Magnetization steps of spins 1/2 on an elongated square bipyramid

All 10 sites have spin s = 1/2. H = Σ J Sᵢ·Sⱼ over 20 bonds:
J = 2 on 1–9, 2–9, 3–9, 4–9, 5–10, 6–10, 7–10, 8–10
J = 1 on 1–2, 1–4, 1–5, 2–3, 2–6, 3–4, 3–7, 4–8, 5–6, 5–8, 6–7, 7–8
Bound the lowest energy E(S) of each total spin. With M the total Sᶻ, which M are provably the ground state's in H − hM?

Bounds on E(S) are rounded outwards (lower ones down, upper ones up), and the largest ε is rounded up. Gaps, steps and percentages come from the printed numbers.

The polarized state has E(5) = 12×0.25 + 8×0.5 = 7. A magnon Σ uᵢS⁻ᵢ lowers this by ε if εuᵢ = Σⱼ J sⱼ(uᵢ − uⱼ). Here Σⱼ J sⱼ is 2.5 on {1…8} and 4 on {9,10}, which leads to ε(ε − 2)²(ε − 3)³(ε − 4)(ε − 5)(ε² − 6ε + 4) = 0. The largest ε is the top root of ε² − 6ε + 4, just under 5.2361. Magnons are bosons whose hard cores and SᶻSᶻ repulsion (J > 0) only raise the energy, so E(5 − k) ≥ 7 − 5.2361k, and ε is the saturation field.

For S = 3, split H − 3.6M into solvable pieces and their symmetry images, whose minima add up to a lower bound. S(A) sums the spins on the sites A, and a ⊗ b → c gives the sizes of two spins and of their sum. M′ is a piece's own M:
  0.2 S₁·S₅ − 0.2M′ is least at 1/2 ⊗ 1/2 → 0: 0.2×(−0.75) − 0.2×0 = −0.15; likewise S₂·S₆, S₃·S₇ and S₄·S₈
  0.8 S₉·S(1,2,3,4) is least at 1/2 ⊗ 2 → 3/2: 0.8×(−1.5) = −1.2; likewise S₁₀·S(5,6,7,8)
  0.3 S(1,2,9)² − 0.9M′ is least at spin 1/2: 0.3×0.75 − 0.9×(1/2) = −0.225 [8 images]
  0.4 S(1,6)·S(2,5) − 0.8M′ is least at 1 ⊗ 1 → 1: 0.4×(−1) − 0.8×1 = −1.2; likewise S(1,8)·S(4,5), S(2,7)·S(3,6) and S(3,8)·S(4,7)
Bonds in several pieces get their full J: 0.6 + 0.4 = 1 on 1–2; 2×0.4 + 0.2 = 1 on 1–5; 0.8 + 2×0.6 = 2 on 1–9 (and bonds equivalent by symmetry). The pieces' fields total 2×0.9 + 2×0.8 + 0.2 = 3.6 on 1…8; 4×0.9 = 3.6 on 9, 10. Subtract the squares' s(s+1) terms, 5.4. The sum is −4×0.15 − 2×1.2 − 8×0.225 − 4×1.2 − 5.4 = −15, so at M = S, E(S) ≥ −15 + 3.6S.

A moment bound minimizes ⟨H⟩ requiring only ⟨O†O⟩ ≥ 0 for spin polynomials O of a given degree (at degree 3, scalars and vectors on connected sites), and that S² acts as S(S+1) in the moments used. From degree 2 it also uses two facts about a sector's lowest state: ⟨[H, Sᵢ·Sⱼ×Sₖ]⟩ = 0, and ⟨[O, [H, O]]⟩ ≥ 0 for O = Σ c Sᵢ·Sⱼ. At S = 3 the sizes are 8 (<0.1 s), 73 (0.1 s) and 291 (0.3 s) moments. Certified bounds on E(S), with the pieces retuned for each S:
S | multiplets | magnons ≥ | pieces ≥ | degree 1 ≥ | degree 2 ≥ | degree 3 ≥ | trial ≤
4 | 9 | 1.763 | 1.400 | −5.334 | 1.763 | 1.763 | 1.764
3 | 35 | −3.473 | −4.200 | −8.001 | −3.239 | −3.236 | −3.235
2 | 75 | −8.709 | −7.000 | −10.001 | −5.324 | −5.195 | −5.182
1 | 90 | −13.945 | −9.000 | −11.334 | −6.606 | −6.431 | −6.368
0 | 42 | −19.181 | −9.000 | −12.001 | −7.190 | −7.085 | −7.084

Relative to the spectrum's width, about 7 + 7.084 = 14.084, the worst gaps to the trial energies are 86% for magnons (at S = 0), 19% for pieces (at S = 1), 50% for degree 1 (at S = 4), 1.7% for degree 2 (at S = 1) and 0.45% for degree 3 (at S = 1).

M = S is lowest wherever its trial energy − hS is below the lower bound − hS′ of every other spin S′. That proves these steps below saturation:
  M = 0 between h = 0 and −6.431 + 7.084 = 0.653
  M = 1 between h = −6.368 + 7.085 = 0.717 and −5.195 + 6.368 = 1.173
  M = 2 between h = −5.182 + 6.431 = 1.249 and −3.236 + 5.182 = 1.946
  M = 3 between h = −3.235 + 5.195 = 1.96 and 1.763 + 3.235 = 4.998
  M = 4 between h = 1.764 + 3.236 = 5 and 7 − 1.764 = 5.236
The widest of these, at 3/5 of the full M, spans 58% of the saturation field.